Ground-state bootstrap of a chain of quartic oscillators

On the whole of ℝ³, with ħ = 1, H = ½(p_x² + p_y² + p_z²) + V and
  V = 0.5(x² + y² + z²) + 0.5(x⁴ + y⁴ + z⁴) + 0.25[(x − y)⁴ + (y − z)⁴].
Bound the ground energy E₀ on both sides.

Bounds, including derived ones, are rounded outwards (lower ones down, upper ones up). Widths and growth factors come from the printed numbers, and keep two significant digits.

Expanded, V = 0.75x⁴ − x³y + 1.5x²y² − xy³ + y⁴ − y³z + 1.5y²z² − yz³ + 0.75z⁴ + 0.5x² + 0.5y² + 0.5z². The ground state is invariant under (x, y, z) → (−x, −y, −z) and (x, z) → (z, x). The partial derivatives of V are
  V_x = 3x³ − 3x²y + 3xy² − y³ + x
  V_y = −x³ + 3x²y − 3xy² + 4y³ − 3y²z + 3yz² − z³ + y
  V_z = −y³ + 3y²z − 3yz² + 3z³ + z
Stationarity, ⟨[H, O]⟩ = 0, gives
  O = xp_x: ⟨p_x²⟩ = 3⟨x⁴⟩ − 3⟨x³y⟩ + 3⟨x²y²⟩ − ⟨xy³⟩ + ⟨x²⟩
  O = yp_y: ⟨p_y²⟩ = −⟨x³y⟩ + 3⟨x²y²⟩ − 3⟨xy³⟩ + 4⟨y⁴⟩ − 3⟨y³z⟩ + 3⟨y²z²⟩ − ⟨yz³⟩ + ⟨y²⟩
  O = xp_y − yp_x: −⟨x⁴⟩ + ⟨xy³⟩ − 3⟨xy²z⟩ + 3⟨xyz²⟩ − ⟨xz³⟩ + ⟨y⁴⟩ = 0
  O = yp_z − zp_y: ⟨x³z⟩ − 3⟨x²yz⟩ + 3⟨xy²z⟩ − ⟨y⁴⟩ − ⟨y³z⟩ + ⟨z⁴⟩ = 0
So E₀ = ⟨ε⟩, with ε = 2.25x⁴ − 3x³y + 4.5x²y² − 3xy³ + 3y⁴ − 3y³z + 4.5y²z² − 3yz³ + 2.25z⁴ + x² + y² + z².

Every state has ⟨O†O⟩ ≥ 0, and the ground state also has ⟨O†[H, O]⟩ ≥ 0, as O cannot lower its energy. For O = ∂_x + W, with a polynomial W, these are ⟨P⟩ ≥ 0 and ⟨N⟩ ≥ 0, where
  P = xV_x + W² − W_x, N = ½V_xx − 2WV_x + 0.5|∇W|², and likewise in the other variables.

From below:
  O = ∂_x + 1.6x − 0.2y: P₁ = 3x⁴ − 3x³y + 3x²y² − xy³ + 3.56x² − 0.64xy + 0.04y² − 1.6
  O = ∂_y − 0.2x + 1.8y − 0.2z: P₂ = −x³y + 3x²y² − 3xy³ + 4y⁴ − 3y³z + 3y²z² − yz³ + 0.04x² − 0.72xy + 0.08xz + 4.24y² − 0.72yz + 0.04z² − 1.8
  O = ∂_z − 0.2y + 1.6z: P₃ = −y³z + 3y²z² − 3yz³ + 3z⁴ + 0.04y² − 0.64yz + 3.56z² − 1.6
  ε − 0.5P₁ − 0.5P₂ − 0.5P₃ = 0.75x⁴ − x³y + 1.5x²y² − xy³ + y⁴ − y³z + 1.5y²z² − yz³ + 0.75z⁴ − 0.8x² + 0.68xy − 0.04xz − 1.16y² + 0.68yz − 0.8z² + 2.5
This equals 2.01 + vᵀGv, where the positive pivots of G's Gaussian elimination show that it is a sum of squares:
  v = (z², yz, y², xz, xy, x², 1), G = [0.75, −0.5, 0.43, 0, −0.02, −0.04, −0.4; −0.5, 0.64, −0.5, 0.02, 0.01, −0.02, 0.34; 0.43, −0.5, 1, −0.01, −0.5, 0.43, −0.58; 0, 0.02, −0.01, 0.08, 0.02, 0, −0.02; −0.02, 0.01, −0.5, 0.02, 0.64, −0.5, 0.34; −0.04, −0.02, 0.43, 0, −0.5, 0.75, −0.4; −0.4, 0.34, −0.58, −0.02, 0.34, −0.4, 0.49], pivots ≈ 0.75, 0.31, 0.61, 0.079, 0.23, 0.34, 0.011
Hence E₀ ≥ 2.01.

From above:
  O = ∂_x + 2.4x − 0.1y: N₄ = −14.4x⁴ + 15x³y − 15x²y² + 5.4xy³ − 0.2y⁴ − 0.3x² − 2.8xy + 1.5y² + 3.385
  O = ∂_y − 0.1x + 2.6y − 0.1z: N₅ = −0.2x⁴ + 5.8x³y − 0.2x³z − 16.2x²y² + 0.6x²yz + 16.4xy³ − 1.2xy²z + 0.6xyz² − 0.2xz³ − 20.8y⁴ + 16.4y³z − 16.2y²z² + 5.8yz³ − 0.2z⁴ + 1.5x² − 2.8xy + 0.8y² − 2.8yz + 1.5z² + 3.89
  O = ∂_z − 0.1y + 2.4z: N₆ = −0.2y⁴ + 5.4y³z − 15y²z² + 15yz³ − 14.4z⁴ + 1.5y² − 2.8yz − 0.3z² + 3.385
  −ε − 0.22N₄ − 0.19N₅ − 0.22N₆ = 0.956x⁴ − 1.402x³y + 0.038x³z + 1.878x²y² − 0.114x²yz − 1.304xy³ + 0.228xy²z − 0.114xyz² + 0.038xz³ + 1.04y⁴ − 1.304y³z + 1.878y²z² − 1.402yz³ + 0.956z⁴ − 1.219x² + 1.148xy − 1.812y² + 1.148yz − 1.219z² − 2.2285
This equals −3.1 + vᵀGv:
  v = (z², yz, y², xz, xy, x², 1), G = [0.956, −0.701, 0.61, 0.019, −0.08, −0.04, −0.6095; −0.701, 0.658, −0.652, 0.023, 0.17, −0.08, 0.574; 0.61, −0.652, 1.04, −0.056, −0.652, 0.61, −0.906; 0.019, 0.023, −0.056, 0.08, 0.023, 0.019, 0; −0.08, 0.17, −0.652, 0.023, 0.658, −0.701, 0.574; −0.04, −0.08, 0.61, 0.019, −0.701, 0.956, −0.6095; −0.6095, 0.574, −0.906, 0, 0.574, −0.6095, 0.8715], pivots ≈ 0.96, 0.14, 0.36, 0.069, 0.013, 0.16, 0.019
Hence E₀ ≤ 3.1.

Give weight 1 to x, y and z and weight 2 to each momentum. Both conditions, for all O up to a total weight, and stationarity, for products of two such O, form a semidefinite program in the moments. Its least and greatest ⟨H⟩ bound E₀, and its duals are checked exactly. The width between the bounds is relative to the zero-point energy, E₀ − min V ≈ 2.45.

constraints | free moments | lower | upper | width | seconds
⟨V⟩ with position moments only | 13 | 0 | none | — | 0.02
weight 2, without ⟨O†[H, O]⟩ ≥ 0 | 12 | 2.09 | none | — | 0.02
weight 2 (13 operators) | 12 | 2.09 | 3.01 | 0.38 | 0.04
weight 3 (32 operators) | 32 | 2.4458 | 2.481 | 0.014 | 0.1
weight 4 (71 operators) | 65 | 2.4480489 | 2.44836 | 1.3×10⁻⁴ | 0.6
weight 5 (140 operators) | 129 | 2.44805734 | 2.44805762 | 1.1×10⁻⁷ | 6

Trial states give E₀ ≤ 2.504 (Hartree product) and E₀ ≤ 2.44805736 (24 oscillator states a variable). The bootstrap's upper bound passes the first at weight 3.

With constraints left out at weight 4, each bound's distance from the opposite end of the best interval, [2.44805734, 2.44805736], grows by the factor in brackets:

restriction | lower | upper
momenta appear in no product | 2.4405 (×890) | 2.97 (×1700)
no O above weight 2 mixes variables | 2.432 (×1900) | 2.487 (×130)
no O above weight 2 mixes three variables | 2.448045 (×1.5) | 2.44840 (×1.1)
⟨O†[H, O]⟩ ≥ 0 only to weight 3, stationarity kept | 2.4458 (×270) | 2.481 (×110)
no O of weight 4 acts on y | 2.44728 (×92) | 2.462 (×46)

The same constraints bound other means. The further columns are uncertified.

mean of | certified at weight 4 | a loose optimum at weight 2, without ⟨O†[H, O]⟩ ≥ 0 | Hartree product state
x² | [0.26928, 0.26948] | 0.3233 | 0.26
y² | [0.24350, 0.24370] | 0.28 | 0.22
xy | [0.03828, 0.03841] | 0.032 | 0 within 10⁻⁴
xz | [0.009251, 0.009340] | 0.0086 | 0 within 10⁻⁴
x⁴ | [0.20417, 0.20433] | 0.1199 | 0.18
p_x² | [0.95942, 0.95966] | 0.78 | 0.98

The loose optimum has ⟨x⁴⟩/⟨x²⟩² = 1.15, while the true ratio is in [2.811, 2.818]. O = x + y + z − 0.04x³ − 0.02x²y − 0.02yz² − 0.04z³ has zero mean, ⟨O[H, O]⟩ ≤ 1.425 and ⟨O²⟩ ≥ 0.9076, so E₁ − E₀ ≤ 1.571 (diagonalization gives 1.568). The variance of x is at least 0.269, so the dipole sum rule makes its polarizability at least 4 × 0.269² ≥ 0.289.